Anticommutation bounds for the Ising–Dzyaloshinskii–Moriya model on a 12-site fragment of the honeycomb lattice

With Pauli matrices X, Y, Z on 12 sites, H is the sum of
−3ZᵢZⱼ + XᵢYⱼ − YᵢXⱼ on i–j = 1–2, 1–3, 2–4, 3–6, 4–5, 4–7, 6–7, 6–8, 7–9, 8–11, 9–10, 9–12, 11–12
Bound its lowest eigenvalue E₀.

Bounds, including those on the stars' eigenvalues, are rounded outwards (lower ones down, upper ones up). Percentages come from the printed bounds.

The 39 terms alone give E₀ ≥ −13×3 − 26×1 = −65. If strings P anticommute in pairs, (Σ cP)² = Σ c². Split H into such groups, and add up their minima:
  −3Z₁Z₂ − Y₁X₃ ≥ −√10
  X₁Y₂ − 3Z₁Z₃ ≥ −√10
  −Y₁X₂ + X₁Y₃ ≥ −√2
  −3Z₂Z₄ + X₄Y₅ − Y₄X₇ ≥ −√11
  X₂Y₄ − 3Z₄Z₅ + X₄Y₇ ≥ −√11
  −Y₂X₄ − Y₄X₅ − 3Z₄Z₇ ≥ −√11
  −3Z₃Z₆ − Y₆X₇ + X₆Y₈ ≥ −√11
  X₃Y₆ + X₆Y₇ − 3Z₆Z₈ ≥ −√11
  −Y₃X₆ − 3Z₆Z₇ − Y₆X₈ ≥ −√11
  −3Z₇Z₉ + X₉Y₁₀ − Y₉X₁₂ ≥ −√11
  X₇Y₉ − 3Z₉Z₁₀ + X₉Y₁₂ ≥ −√11
  −Y₇X₉ − Y₉X₁₀ − 3Z₉Z₁₂ ≥ −√11
  −3Z₈Z₁₁ + X₁₁Y₁₂ ≥ −√10
  X₈Y₁₁ − 3Z₁₁Z₁₂ ≥ −√10
  −Y₈X₁₁ − Y₁₁X₁₂ ≥ −√2
So E₀ ≥ −4×√10 − 2×√2 − 9×√11 ≥ −45.328.

Halving some terms between two groups does better:
  −1.5Z₁Z₂ + X₁Y₃ ≥ −√3.25
  −1.5Z₁Z₂ − Y₁X₃ ≥ −√3.25
  X₁Y₂ − 1.5Z₁Z₃ ≥ −√3.25
  −Y₁X₂ − 1.5Z₁Z₃ ≥ −√3.25
  −3Z₂Z₄ + X₄Y₅ − Y₄X₇ ≥ −√11
  X₂Y₄ − 3Z₄Z₅ + X₄Y₇ ≥ −√11
  −Y₂X₄ − Y₄X₅ − 3Z₄Z₇ ≥ −√11
  −3Z₃Z₆ − Y₆X₇ + X₆Y₈ ≥ −√11
  X₃Y₆ + X₆Y₇ − 3Z₆Z₈ ≥ −√11
  −Y₃X₆ − 3Z₆Z₇ − Y₆X₈ ≥ −√11
  −3Z₇Z₉ − Y₉X₁₀ + X₉Y₁₂ ≥ −√11
  X₇Y₉ + X₉Y₁₀ − 3Z₉Z₁₂ ≥ −√11
  −Y₇X₉ − 3Z₉Z₁₀ − Y₉X₁₂ ≥ −√11
  −1.5Z₈Z₁₁ + X₁₁Y₁₂ ≥ −√3.25
  −1.5Z₈Z₁₁ − Y₁₁X₁₂ ≥ −√3.25
  X₈Y₁₁ − 1.5Z₁₁Z₁₂ ≥ −√3.25
  −Y₈X₁₁ − 1.5Z₁₁Z₁₂ ≥ −√3.25
So E₀ ≥ −8×√3.25 − 9×√11 ≥ −44.272.

Or split H into stars, each with half of each of one site's bonds. Their lowest eigenvalues are at least −3.001 for {1,2,3,8,11,12}, −4.501 for {4,6,7,9} and −1.501 for {5,10}, so E₀ ≥ −39.012.

From above, take a stabilizer state with Z₁Z₂ = Z₁Z₃ = Z₂Z₄ = Z₃Z₆ = Z₄Z₅ = Z₄Z₇ = Z₆Z₈ = Z₇Z₉ = Z₈Z₁₁ = Z₉Z₁₀ = Z₉Z₁₂ = +1. Then Z₆Z₇ = Z₁Z₂·Z₁Z₃·Z₂Z₄·Z₃Z₆·Z₄Z₇ = +1 and Z₁₁Z₁₂ = Z₁Z₂·Z₁Z₃·Z₂Z₄·Z₃Z₆·Z₄Z₇·Z₆Z₈·Z₇Z₉·Z₈Z₁₁·Z₉Z₁₂ = +1. The other 26 terms average 0, as each anticommutes with one of these (X₁Y₂ with Z₁Z₃, Y₁X₂ with Z₁Z₃, X₁Y₃ with Z₁Z₂, Y₁X₃ with Z₁Z₂, X₂Y₄ with Z₁Z₂, Y₂X₄ with Z₁Z₂, X₃Y₆ with Z₁Z₃, Y₃X₆ with Z₁Z₃, …). So E₀ ≤ −13×3 = −39.

A Lanczos vector on 4096 states certifies E₀ ≤ −38.99999. Relative to that upper bound, the groups are 14% off, the stars 0.031% and the stabilizer state <0.001%. A moment bound minimizes ⟨H⟩ requiring only ⟨O†O⟩ ≥ 0, for O in the span of 1 and:
  the 36 single Paulis (198 moments after symmetry): no gain over −65
  the 39 terms, knowing only which anticommute (Lovász): E₀ ≥ −44.154, 13% off
  the terms, with their true products (633 moments, 0.1 s): E₀ ≥ −39.0001, <0.001% off
  + all strings on a site or bond (1458 moments, 0.8 s): E₀ ≥ −39.0001, <0.001% off

Uncertified means of each type of term:
term | Lovász | last relaxation | a ground state
ZZ | 0.884 | 1.000 | 1.000
XY | −0.373 | 0.000 | 0.000
YX | 0.373 | 0.000 | 0.000